Raising a 2-RDM bound without knowing the answer: 6 electrons in 6 orbitals of the cation [CH+]=C=N

The cation C₂H₂N⁺ (SMILES [CH+]=C=N, with its heavy atoms numbered from the left). It lies along z. Bond lengths in Å: C1–C2 1.28; C2–N 1.19; N–H5 1.00. We keep 6 electrons in 6 localized RHF/6-31G* orbitals, and freeze the other 14. Filled in the mean field: 1 = σ(N–H5), 2 = πx(C2–N), 3 = πx(C1–C2). Empty: 4 = py(C1), 5 = πx*(C1–C2–N), 6 = σ*(N–H5).

H = Σ h_pq E_pq + ½ Σ (pq|rs)(E_pq E_rs − δ_qr E_ps), where E_pq = a_p†a_q + b_p†b_q, and a and b annihilate up and down electrons. Our bounds are for this finite model, defined by these rounded integrals, with h_pq = h_qp, (pq|rs) = (qp|rs) = (rs|pq) and all others zero. All energies are in millihartree.
h11 = −3442, h22 = −2972, h33 = −2147, h44 = −1940, h55 = −2125, h66 = −2165, h16 = −360, h23 = −93, h25 = −239, h35 = 206
(11|11) = 797, (11|22) = 549, (11|33) = 203, (11|44) = 189, (11|55) = 336, (11|66) = 684, (22|22) = 616, (22|33) = 270, (22|44) = 241, (22|55) = 423, (22|66) = 460, (33|33) = 517, (33|44) = 488, (33|55) = 436, (33|66) = 181, (44|44) = 597, (44|55) = 390, (44|66) = 170, (55|55) = 504, (55|66) = 288, (66|66) = 692
(12|12) = 50, (13|13) = 1, (14|14) = 1, (15|15) = 19, (16|16) = 159, (23|23) = 12, (24|24) = 2, (25|25) = 88, (26|26) = 21, (34|34) = 22, (35|35) = 105, (45|45) = 10, (46|46) = 1, (56|56) = 8
(11|16) = 80, (11|23) = −10, (11|25) = 136, (11|35) = −59, (22|16) = 127, (22|23) = 9, (22|25) = 102, (22|35) = −81, (33|16) = 27, (33|25) = −69, (33|35) = 52, (44|16) = 24, (44|23) = −13, (44|25) = −55, (44|35) = 90, (55|16) = 67, (55|23) = 26, (55|25) = −39, (55|35) = −53, (66|16) = −17, (66|23) = −8, (66|25) = 109, (66|35) = −48
(12|13) = −7, (12|15) = 29, (12|26) = 28, (12|36) = −3, (12|56) = 17, (13|15) = −5, (13|26) = −3, (13|36) = 1, (13|56) = −2, (14|46) = 1, (15|26) = 16, (15|36) = −2, (15|56) = 11, (16|23) = −2, (16|25) = 42, (16|35) = −15, (23|25) = −18, (23|35) = −30, (24|34) = −3, (24|45) = −3, (25|35) = 2, (26|36) = −2, (26|56) = 12, (34|45) = 13, (36|56) = −2

We want a good lower bound on the energy E of the lowest singlet, and will compare with a trial state only at the end. The variational 2-RDM (two-electron reduced density matrix) lower bound, or bootstrap, is a semidefinite program. Its unknowns are the one- and two-body moments (expectation values), and it minimizes ⟨H⟩ under conditions that the true state meets. The moments that it finds, the minimizer, need not be those of any state. They can be taken real, and averaged over spin rotations and the changes of orbitals' signs that leave H unchanged. We start with the sum rules ⟨N⟩ = 6, ⟨E_pq N⟩ = 6⟨E_pq⟩ and ⟨S²⟩ = 0, and with ⟨O†O⟩ ≥ 0 for every O that removes two electrons (the P condition), adds two (Q) or moves one (G). At each step we try further conditions, going on to larger ones, up to a limit, if none gains much. We shortlist them by their results, and from that list keep the cheapest that gains at least three quarters as much as the best.

For orbital 1, say, α1 = a1†a1, β1 = b1†b1, α1′ = 1 − α1, n1 = E11, m1 = 2 − n1, S1 is its spin, and z1, s1 and d1 project on zero, single and double occupation. Numbers are computed in floating point unless they are called proved. Proved bounds are rounded outwards. Unproved energies and gains can be off by 1 in their last digit, as we round them so that they add up. Working uses the printed numbers, an expectation value given without working uses the unrounded moments, and a 0 may be a small number rounded.

Step 1. P, Q and G give −11269.815. We show a few of the moments, rounded, in units of 10⁻⁴.
moment | meaning | minimizer
m3 | holes in πx(C1–C2) | 449
n5 | electrons in πx*(C1–C2–N) | 421
n4 | electrons in py(C1) | 272
m3n5 | holes in πx(C1–C2) times electrons in πx*(C1–C2–N) | 645
m3n4 | holes in πx(C1–C2) times electrons in py(C1) | 485
m2n5 | holes in πx(C2–N) times electrons in πx*(C1–C2–N) | 423
S2·S4 | spin correlation of πx(C2–N) and py(C1) | −60
S1·S2 | spin correlation of σ(N–H5) and πx(C2–N) | −19
S4·S6 | spin correlation of py(C1) and σ*(N–H5) | −19
E53² | a pair from πx(C1–C2) to πx*(C1–C2–N) | −2297
E43² | a pair from πx(C1–C2) to py(C1) | −1717
E52² | a pair from πx(C2–N) to πx*(C1–C2–N) | −1607

Erdahl's T1 condition is ⟨O†O + OO†⟩ ≥ 0 for any sum O of products of three annihilators. The three-body terms cancel. T2 is like T1, but for products of a creator followed by two annihilators. The negative eigenvalues of the whole T1 matrix, over spin orbitals, add up to −945 in those units, with most weight on products of the orbitals 345 (15%), 126 (13%), 235 (8%) and 334 (8%). Those of T2 add up to −4529, led by 3†25 (6%), 5†34 (5%), 3†35 (3%) and 5†25 (3%).

To find the numbered tests, we scan thousands of simple inequalities at the minimizer, and pick a few that it breaks, favouring short ones with a large estimated gain.

(1) The spin of πx(C2–N) can couple to σ*(N–H5) only while that holds one electron, and S2·S6 is −¾ in a singlet and ¼ in a triplet. So S2·S6 ≤ ¼ s6.
⟨¼ s6 − S2·S6⟩ = ¼(17) − 18 = −13.75, which is impossible.

(2) An odd number of electrons in σ(N–H5), πx(C2–N) and σ*(N–H5) leaves a net spin. With Y = m1 + m2 − n6 − 1 and T = S1 + S2 + S6, Y + 2Tz is odd, so its square is at least 1, and averaging over rotations gives 3Y² + 4T² ≥ 3.
⟨Y²⟩ = ⟨1 − m1 − m2 + 3 n6 + 2 z1 + 2 z2 + 2 d6 + 2 m1m2 − 2 m1n6 − 2 m2n6⟩ = 10000 − 154 − 258 + 3(169) + 2(66) + 2(81) + 2(76) + 2(56) − 2(288) − 2(138) = 9801
⟨T²⟩ = ⟨¾ s1 + ¾ s2 + ¾ s6 + 2 S1·S2 + 2 S1·S6 + 2 S2·S6⟩ = ¾(22) + ¾(96) + ¾(17) + 2(−19) + 2(−13) + 2(18) ≈ 73
⟨3Y² + 4T² − 3⟩ = 3(9801) + 4(73) − 30000 = −305, which is impossible.

T2′ extends T2 by letting each of its two squares add its own single annihilators, on any of the same orbitals, to O. Braces limit O to some orbitals. Three sets in braces give the orbitals for each of O's three factors. Doublet or quartet limits O to that spin. We can ask that a few orbitals have a positive reduced density matrix, with only the electron numbers and spins that the other orbitals can complete. Its higher moments are new unknowns, shared with any other condition on those orbitals. The Brillouin conditions are ⟨[H, E_pq]⟩ = 0, which holds in any eigenstate.
A condition's cost is its number of Lagrange multipliers: one for an equation or inequality, and r(r + 1)/2 for each spin block with r rows, which makes 2034 for P, Q and G. Its least eigenvalue is that of its matrix at the current minimizer, in the moments' units, with a row for each distinct product of operators. Its gain is the rise in the bound when we add it and solve again. A density matrix has a row for each allowed state. Higher moments are chosen to make the least eigenvalue as large as possible, even where kept conditions share them.
To search for good orbitals for a type of condition, we estimate the gains of many choices, solve with up to three of the most promising, and list the best. Other candidates may just take the orbitals of a numbered test. In all we solve with 18 conditions, and list 9.
condition | cost | least eigenvalue | gain
(1) alone | 1 | – | 0.154
(2) alone | 1 | – | 0.231
T1 on {4}{3,5}{3,5} | 11 | −51 | 1.319
density matrix of {2,6} | 15 | −7.1 | 0.154
Brillouin conditions | 15 | – | 0.000
(2) for every choice of orbitals | 20 | – | 0.294
quartet T2 on {3,5}†{2,5}{3,5} | 21 | −46 | 1.020
T2 on {2,6} | 39 | −16 | 0.108
T2′ on {2,6} | 81 | −23 | 0.125
Nothing comes from the Brillouin conditions, since P, Q and G are the same in any orbitals, so that no rotation of the minimizer can lower its energy. We keep T1 on {4}{3,5}{3,5}, and the bound rises to −11268.496.

Step 2. From here on we mostly pick moments that have changed a lot, or that a test below depends on.
moment | meaning | last minimizer | minimizer
n4 | electrons in py(C1) | 272 | 366
m2n6 | holes in πx(C2–N) times electrons in σ*(N–H5) | 138 | 169
S2·S4 | spin correlation of πx(C2–N) and py(C1) | −60 | −94
S2·S6 | spin correlation of πx(C2–N) and σ*(N–H5) | 18 | 32
E32 | an electron from πx(C2–N) to πx(C1–C2) | 79 | 139

The negative eigenvalues of T1 add up to −716, led by 126 (15%), 235 (12%), 345 (9%) and 255 (6%). Those of T2 add up to −3506, led by 3†25 (5%), 5†25 (3%), 3†35 (3%) and 5†35 (3%).

(3) An odd number of electrons in σ(N–H5), πx(C2–N) and σ*(N–H5) leaves a net spin. With Y = m1 + m2 − n6 − 1 and T = S1 − S2 + S6, Y + 2Tz is odd, so 3Y² + 4T² ≥ 3.
⟨Y²⟩ = ⟨1 − m1 − m2 + 3 n6 + 2 z1 + 2 z2 + 2 d6 + 2 m1m2 − 2 m1n6 − 2 m2n6⟩ = 10000 − 155 − 257 + 3(177) + 2(66) + 2(69) + 2(74) + 2(91) − 2(293) − 2(169) = 9795
⟨T²⟩ = ⟨¾ s1 + ¾ s2 + ¾ s6 − 2 S1·S2 + 2 S1·S6 − 2 S2·S6⟩ = ¾(24) + ¾(119) + ¾(30) − 2(−8) + 2(−12) − 2(32) ≈ 58
⟨3Y² + 4T² − 3⟩ = 3(9795) + 4(58) − 30000 = −383, which is impossible.

(4) W = S4·S6 − 3 S2·S6 vanishes unless σ*(N–H5) has an unpaired electron. If only orbital 4 has one too, W ≥ −¾, and if only 2 has, W ≥ −¾. If both have, W is −½ in the quartet and ½ ± ½√13 in the doublets. So, rounding down, W ≥ −(11/8) s6.
⟨(11/8) s6 + S4·S6 − 3 S2·S6⟩ = (11/8)(30) + (−35) − 3(32) ≈ −90, which is impossible.

(5) This tests the spins and occupations of σ(N–H5), πx(C2–N) and σ*(N–H5) with the T1 operators u = a1a2b6 and v = a1b2a6, writing (u,v) for ⟨u†v + vu†⟩.
(u,u) = ⟨α1α2β6 + α1′α2′β6′⟩ = ⟨½ n6 + ¼ m1m2 − ¼ m1n6 − ¼ m2n6 + ⅓ S1·S2 − ⅓ S1·S6 − ⅓ S2·S6⟩ = ½(177) + ¼(91) − ¼(293) − ¼(169) + ⅓(−8) − ⅓(−12) − ⅓(32) ≈ −13.6, which is already impossible
(v,v) = ⟨α1β2α6 + α1′β2′α6′⟩ = ⟨½ n6 + ¼ m1m2 − ¼ m1n6 − ¼ m2n6 − ⅓ S1·S2 + ⅓ S1·S6 − ⅓ S2·S6⟩ = ½(177) + ¼(91) − ¼(293) − ¼(169) − ⅓(−8) + ⅓(−12) − ⅓(32) = −16.25, which is already impossible
(u,v) = ⟨−a2†b6†b2a6⟩ = ⟨⅔ S2·S6⟩ = ⅔(32) ≈ 21.3
For O = u − v, (O,O) = −13.6 + (−16.25) − 2(21.3) ≈ −72, which is impossible.

We solve with 21 conditions, and list 12.
condition | cost | least eigenvalue | gain
(5) alone | 1 | – | 0.629
(4) alone | 1 | – | 0.401
(3) alone | 1 | – | 0.341
density matrix of {2,6} | 15 | −12 | 0.428
quartet T2 on {2,6}†{2,6}{4,6} | 21 | −27 | 0.365
quartet T2 on {3,5}†{2,5}{3,5} | 21 | −17 | 0.243
T1 on {1,2,6} | 37 | −37 | 0.743
T2′ on {2,6} | 81 | −42 | 0.367
density matrix of {2,4,6} | 105 | −3.1 | 0.454
density matrix of {1,2,6} | 105 | −3.1 | 1.173
doublet T2 on {1,3,6}†{6}{1,2,5} | 171 | −34 | 0.538
T1 on {2,5}{5,6}{1,3,5,6} | 238 | −42 | 1.234
The last addition has raised the gain of the density matrix of {2,6} from 0.154 to 0.428. We keep the density matrix of {1,2,6}, and the bound rises to −11267.323.

Step 3.
moment | meaning | last minimizer | minimizer
m3 | holes in πx(C1–C2) | 511 | 493
S1·S5 | spin correlation of σ(N–H5) and πx*(C1–C2–N) | 8 | 13
S2·S4 | spin correlation of πx(C2–N) and py(C1) | −94 | −38
S2·S6 | spin correlation of πx(C2–N) and σ*(N–H5) | 32 | 6
E52 | an electron from πx(C2–N) to πx*(C1–C2–N) | −173 | −159

The negative eigenvalues of T1 add up to −558, led by 235 (20%), 146 (12%), 335 (7%) and 156 (6%). Those of T2 add up to −2379, led by 5†34 (4%), 5†35 (4%), 3†35 (4%) and 5†25 (4%).

(6) This tests the amplitude for moving a pair from py(C1) to πx*(C1–C2–N) with the T1 operators u = a3a5b5, v = a3a4b4, w = a2a5b5 and x = a2b2a3.
(u,u) = ⟨α3α5β5 + α3′α5′β5′⟩ = ⟨½ m3 + d5 − ½ m3n5⟩ = 117
(v,v) = ⟨α3α4β4 + α3′α4′β4′⟩ = ⟨½ m3 + d4 − ½ m3n4⟩ = 69
(w,w) = ⟨α2α5β5 + α2′α5′β5′⟩ = ⟨½ m2 + d5 − ½ m2n5⟩ = 118
(x,x) = ⟨α2β2α3 + α2′β2′α3′⟩ = ⟨1 − m2 − ½ m3 + z2 + ½ m2m3⟩ = 9687
(u,v) = ⟨a5†b5†b4a4⟩ = ⟨½ E54²⟩ = 91
(u,w) = ⟨−a3†a2 + a3†a2α5 + a3†a2β5⟩ = ⟨−½ E32 + ½ E32n5⟩ = −26
(u,x) = ⟨a5†b5†b2a2⟩ = ⟨½ E52²⟩ = −710
(v,w) = 0
(v,x) = ⟨a4†b4†b2a2⟩ = ⟨½ E42²⟩ = −19
(w,x) = ⟨−a5†b5†b2a3⟩ = ⟨−½ E52E53⟩ = −23
For O = 13u − 12v + 3w + x, (O,O) = 169(117) + 144(69) + 9(118) + 9687 − 312(91) + 78(−26) + 26(−710) − 72(0) − 24(−19) + 6(−23) = −8104, which is impossible.

(7) The spin of σ(N–H5) can couple to πx*(C1–C2–N) only while that holds one electron. So S1·S5 ≤ ¼ s5.
⟨¼ s5 − S1·S5⟩ = ¼(24) − 13 = −7, which is impossible.

We solve with 17 conditions, and list 9.
condition | cost | least eigenvalue | gain
density matrix of {1,5} | 15 | −3.6 | 0.053
(7) for every choice of orbitals | 30 | – | 0.065
T2 on {1,5} | 39 | −5.5 | 0.022
T2′ on {1,5} | 81 | −14 | 0.048
quartet T2 on {2,4,5}†{2,4,5}{3,4,5} | 171 | −24 | 0.385
T1 on {2,3,4,5} | 220 | −35 | 0.866
T1 on {2,5}{5,6}{1,3,5,6} | 238 | −32 | 0.533
quartet T2 on {2,3,4,5} | 300 | −33 | 0.695
doublet T2 on {2,3,5}†{1,5}{1,3,6} | 561 | −28 | 0.627
We keep T1 on {2,3,4,5}, and the bound rises to −11266.457.

Step 4.
moment | meaning | last minimizer | minimizer
m2 | holes in πx(C2–N) | 212 | 161
n4 | electrons in py(C1) | 315 | 209
n4n5 | electrons in py(C1) times electrons in πx*(C1–C2–N) | 184 | 60
n5n6 | electrons in πx*(C1–C2–N) times electrons in σ*(N–H5) | 151 | 124
E51² | a pair from σ(N–H5) to πx*(C1–C2–N) | −216 | −283

The negative eigenvalues of T2 add up to −1457, led by 5†15 (5%), 5†56 (4%), 3†35 (4%) and 5†25 (4%).

(8) This tests the amplitude for moving two electrons from σ(N–H5) and πx*(C1–C2–N) to πx(C2–N) and σ*(N–H5) with the T1 operators u = a1b5a6, v = a1a5b6, w = a2a6b6 and x = a3a6b6.
(u,u) = ⟨α1β5α6 + α1′β5′α6′⟩ = ⟨½ m1 − ¼ m1n5 − ¼ m1n6 + ¼ n5n6 − ⅓ S1·S5 + ⅓ S1·S6 − ⅓ S5·S6⟩ = 1
(v,v) = ⟨α1α5β6 + α1′α5′β6′⟩ = ⟨½ m1 − ¼ m1n5 − ¼ m1n6 + ¼ n5n6 + ⅓ S1·S5 − ⅓ S1·S6 − ⅓ S5·S6⟩ = 15
(w,w) = ⟨α2α6β6 + α2′α6′β6′⟩ = ⟨½ m2 + d6 − ½ m2n6⟩ = 103
(x,x) = ⟨α3α6β6 + α3′α6′β6′⟩ = ⟨½ m3 + d6 − ½ m3n6⟩ = 214
(u,v) = ⟨−a5†b6†b5a6⟩ = ⟨⅔ S5·S6⟩ = 0
(u,w) = ⟨−a2†b6†b5a1⟩ = ⟨−⅓ E21E65 − ⅙ E61E25⟩ = 26
(u,x) = ⟨−a3†b6†b5a1⟩ = ⟨−⅓ E31E65 − ⅙ E61E35⟩ = −23
(v,w) = ⟨a2†a6†a5a1⟩ = ⟨⅙ E21E65 − ⅙ E61E25⟩ = −41
(v,x) = ⟨a3†a6†a5a1⟩ = ⟨⅙ E31E65 − ⅙ E61E35⟩ = 33
(w,x) = ⟨−a3†a2 + a3†a2α6 + a3†a2β6⟩ = ⟨−½ E32 + ½ E32n6⟩ = −33
For O = 7u − 5v − 3w + x, (O,O) = 49(1) + 25(15) + 9(103) + 214 − 70(0) − 42(26) + 14(−23) + 30(−41) − 10(33) − 6(−33) = −1211, which is impossible.

We solve with 16 conditions, and list 7.
condition | cost | least eigenvalue | gain
(8) with any coefficients | 10 | −15 | 0.112
density matrix of {2,3,5} | 105 | −0.90 | 0.387
quartet T2 on {2,3,4,5} | 300 | −10 | 0.211
T2 on {2,3,5} | 423 | −6.4 | 0.107
T2′ on {3,4,5} | 606 | −9.8 | 0.263
quartet T2 on {1,4,5,6}†{1,3,5,6}{2,3,5,6} | 820 | −17 | 0.638
doublet T2 on {2,3,5,6}†{1,6}{2,5,6} | 990 | −33 | 0.734
We keep quartet T2 on {1,4,5,6}†{1,3,5,6}{2,3,5,6}, and the bound rises to −11265.819.

Step 5.
moment | meaning | last minimizer | minimizer
m1 | holes in σ(N–H5) | 153 | 144
n6 | electrons in σ*(N–H5) | 176 | 163
m2n4 | holes in πx(C2–N) times electrons in py(C1) | 65 | 51
S3·S6 | spin correlation of πx(C1–C2) and σ*(N–H5) | 7 | −5
S4·S6 | spin correlation of py(C1) and σ*(N–H5) | −32 | −8

The negative eigenvalues of T1 add up to −115, led by 156 (18%), 126 (11%), 166 (11%) and 235 (10%). Those of T2 add up to −795, led by 3†16 (6%), 3†35 (5%), 1†16 (5%) and 5†34 (5%).

(9) An odd number of electrons in σ(N–H5), πx(C2–N), py(C1) and σ*(N–H5) leaves a net spin. With Y = m1 + m2 + n4 − n6 − 1 and T = S1 + S2 + S4 + S6, Y + 2Tz is odd, so 3Y² + 4T² ≥ 3.
⟨Y²⟩ = ⟨1 − m1 − m2 − n4 + 3 n6 + 2 z1 + 2 z2 + 2 d4 + 2 d6 + 2 m1m2 + 2 m1n4 − 2 m1n6 + 2 m2n4 − 2 m2n6 − 2 n4n6⟩ = 10000 − 144 − 165 − 196 + 3(163) + 2(60) + 2(54) + 2(60) + 2(63) + 2(31) + 2(20) − 2(262) + 2(51) − 2(72) − 2(38) = 9918
⟨T²⟩ = ⟨¾ s1 + ¾ s2 + ¾ s4 + ¾ s6 + 2 S1·S2 + 2 S1·S4 + 2 S1·S6 + 2 S2·S4 + 2 S2·S6 + 2 S4·S6⟩ = ¾(24) + ¾(57) + ¾(77) + ¾(37) + 2(−10) + 2(−15) + 2(−11) + 2(−15) + 2(5) + 2(−8) ≈ 38
⟨3Y² + 4T² − 3⟩ = 3(9918) + 4(38) − 30000 = −94, which is impossible.

(10) This tests the amplitude for moving an electron from πx(C2–N) to πx*(C1–C2–N) with the T1 operators u = a1b2a6, v = a1b5a6, w = b1a2a6 and x = a2a6b6.
(u,u) = ⟨α1β2α6 + α1′β2′α6′⟩ = ⟨½ n6 + ¼ m1m2 − ¼ m1n6 − ¼ m2n6 − ⅓ S1·S2 + ⅓ S1·S6 − ⅓ S2·S6⟩ = 3
(v,v) = ⟨α1β5α6 + α1′β5′α6′⟩ = ⟨½ m1 − ¼ m1n5 − ¼ m1n6 + ¼ n5n6 − ⅓ S1·S5 + ⅓ S1·S6 − ⅓ S5·S6⟩ = 4
(w,w) = ⟨β1α2α6 + β1′α2′α6′⟩ = ⟨½ n6 + ¼ m1m2 − ¼ m1n6 − ¼ m2n6 − ⅓ S1·S2 − ⅓ S1·S6 + ⅓ S2·S6⟩ = 14
(x,x) = ⟨α2α6β6 + α2′α6′β6′⟩ = ⟨½ m2 + d6 − ½ m2n6⟩ = 110
(u,v) = ⟨−b5†b2α1′ + b5†b2α6⟩ = ⟨−⅓ E52m1 + ⅓ E52n6 + ⅙ E51E12 + ⅙ E62E56⟩ = −4
(u,w) = ⟨−a1†b2†b1a2⟩ = ⟨⅔ S1·S2⟩ = −6
(u,x) = ⟨−a2†b6†b2a1⟩ = ⟨⅙ E61m2 − ⅓ E62E21⟩ = 2
(v,w) = ⟨−a1†b5†b1a2⟩ = ⟨⅙ E52m1 − ⅓ E51E12⟩ = 0
(v,x) = ⟨−a2†b6†b5a1⟩ = ⟨−⅓ E21E65 − ⅙ E61E25⟩ = 20
(w,x) = ⟨−b6†b1α2′ + b6†b1α6⟩ = ⟨½ E61n6 − ⅓ E61m2 + ⅙ E62E21⟩ = 2
For O = 5u + 5v + 2w − x, (O,O) = 25(3) + 25(4) + 4(14) + 110 + 50(−4) + 20(−6) − 10(2) + 20(0) − 10(20) − 4(2) = −207, which is impossible.

We solve with 27 conditions, and list 12. From a long list like this one we also drop some at random, but never the best of all.
condition | cost | least eigenvalue | gain
(9) alone | 1 | – | 0.008
Brillouin conditions | 15 | – | 0.003
density matrix of {3,4,5} | 105 | −1.2 | 0.267
T1 on {1,2,5,6} | 220 | −8.4 | 0.185
T1 on {1,2}{2,6}{1,3,5,6} | 281 | −10 | 0.211
doublet T2 on {1,6}†{1,6}{2,3,5} | 300 | −12 | 0.097
density matrix of {2,3,4,5} | 860 | −0.65 | 0.644
density matrix of {1,2,4,6} | 860 | −0.15 | 0.067
doublet T2 on {2,3,5,6}†{1,6}{2,5,6} | 990 | −8.4 | 0.152
quartet T2 on {1,2,3,5,6} | 1275 | −11 | 0.148
T2 on {2,3,4,5} | 2380 | −16 | 0.342
all of T1 | 2695 | −12 | 0.416
We keep the density matrix of {2,3,4,5}, and the bound rises to −11265.175.

We stop here, at our limit of five steps.

How much is still missing? The bound has risen by 4.640, while the sum of T2's negative eigenvalues, in units of 10⁻⁴, has gone from −4529 to −165. But that sum can't see what T2 itself misses, so a small one doesn't mean a small gap. To know, we need an upper bound.
A configuration lists the number of electrons in each orbital. The upper bound comes from a trial state, here the lowest singlet eigenvector, at −11264.880. Its main configurations, with their weights rounded down, are 222000 96.9%, 220020 1.1%, 022002 0.55%, 220200 0.49%, 202020 0.45%, 112011 0.17%. So the gap was 4.935 and is now 0.295, with 94% of it closed.

These five additions cost 2016. Leaving out each addition in turn would lose 0.000, 0.239, 0.000, 0.479 and 0.644. So T1 on {2,3,4,5}, for one, could now be dropped. For comparison, P, Q and G would leave 0.880 with all of T1 at a cost of 2695, or 0.024 with all of T2′ at a cost of 30201.

For the conditions that we kept, the Lagrange multipliers write H as a constant plus terms with nonnegative expectation values (a sum-of-squares certificate, too long to print). Rounding them and the trial state, checking in exact arithmetic and rounding the result outwards proves −11265.176 ≤ E ≤ −11264.879.
Evaluating the certificate in the trial state shows where the remaining gap is, rounded so as to add up: 0.012 in P, 0.018 in Q, 0.119 in G, 0.038 in the density matrix of {1,2,6}, 0.063 in quartet T2 on {1,4,5,6}†{1,3,5,6}{2,3,5,6} and 0.045 in the density matrix of {2,3,4,5}. The other conditions have under 0.001 each.